The binding threshold of a well with an algebraic tail in four dimensions

(a) A particle in four dimensions has H = −∇² + V with V = gP and P = 1/(1 + r²) − 2/(1 + r²)² (ħ²/2m = 1). Enclose the coupling g* > 0 above which it has a negative level.
(b) As in (a), with P = 1/(1 + r²) − (5/2)/(1 + r²)².

Bounds are rounded outwards (lower ones down, upper ones up). Gaps and percentages come from the rounded numbers as printed.

(a) A lowest bound state would be nodeless, and so lie among radial states. Here ∇²ψ = ψ″ + 3ψ′/r, with weight r³. Put y = 1/(1 + r²) ∈ (0, 1], so that y′ = −2ry², r² = 1/y − 1 and P = y − 2y². For real W(r), integrating ‖ψ′ + Wψ‖² by parts gives H = A†A + U, with A = d/dr + W and U = V + div W − W², where div W = W′ + 3W/r. As A†A ≥ 0, H ≥ inf U, and a number lies under U if the difference can be written with no negative term. If U ≥ 0 at some g, nothing binds there or at any smaller g.

At g = 23, W = 23ry/4 has
  div W = 23y/2 + 23y²/2 and W² = 529y/16 − 529y²/16
  U = 23y/16 − 23y²/16 = (23/16)y(1 − y) ≥ 0
so g* ≥ 23.

Take ψ = φ = y³. Averaging over the normalized φ², ⟨yⁿ⁺¹⟩/⟨yⁿ⟩ = (n + 4)/(n + 6), so ⟨y⟩ = 2/3 and ⟨y²⟩ = 10/21. Then
  kinetic = ⟨36y − 36y²⟩ = 24 − 120/7 = 48/7
  potential/g = ⟨y − 2y²⟩ = 2/3 − 20/21 = −2/7
so it binds once g > (48/7)/(2/7) = 24, and g* ≤ 24.

So 23.00 ≤ g* ≤ 24.00, a gap of 4.2% of g* itself. Numerically (uncertified) g* ≈ 24.000. On the same scale the lower bound misses it by 4.2%, and the upper by under 0.01%.

(b) Put y = 1/(1 + r²) ∈ (0, 1], so that y′ = −2ry², r² = 1/y − 1 and P = y − 5y²/2.

At g = 12, W = 9ry/2 has
  div W = 9y + 9y² and W² = 81y/4 − 81y²/4
  U = 3y/4 − 3y²/4 = (3/4)y(1 − y) ≥ 0
so g* ≥ 12.

Take ψ = φ = y^(7/3). Averaging over the normalized φ², ⟨yⁿ⁺¹⟩/⟨yⁿ⟩ = (3n + 8)/(3n + 14), so ⟨y⟩ = 4/7 and ⟨y²⟩ = 44/119. Then
  kinetic = ⟨196y/9 − 196y²/9⟩ = 112/9 − 1232/153 = 224/51
  potential/g = ⟨y − 5y²/2⟩ = 4/7 − 110/119 = −6/17
so it binds once g > (224/51)/(6/17) = 112/9, and g* ≤ 112/9 < 12.45.

So 12.00 ≤ g* ≤ 12.45, a gap of 3.6% of g* itself. Numerically (uncertified) g* ≈ 12.444. On the same scale the lower bound misses it by 3.6%, and the upper by 0.048%.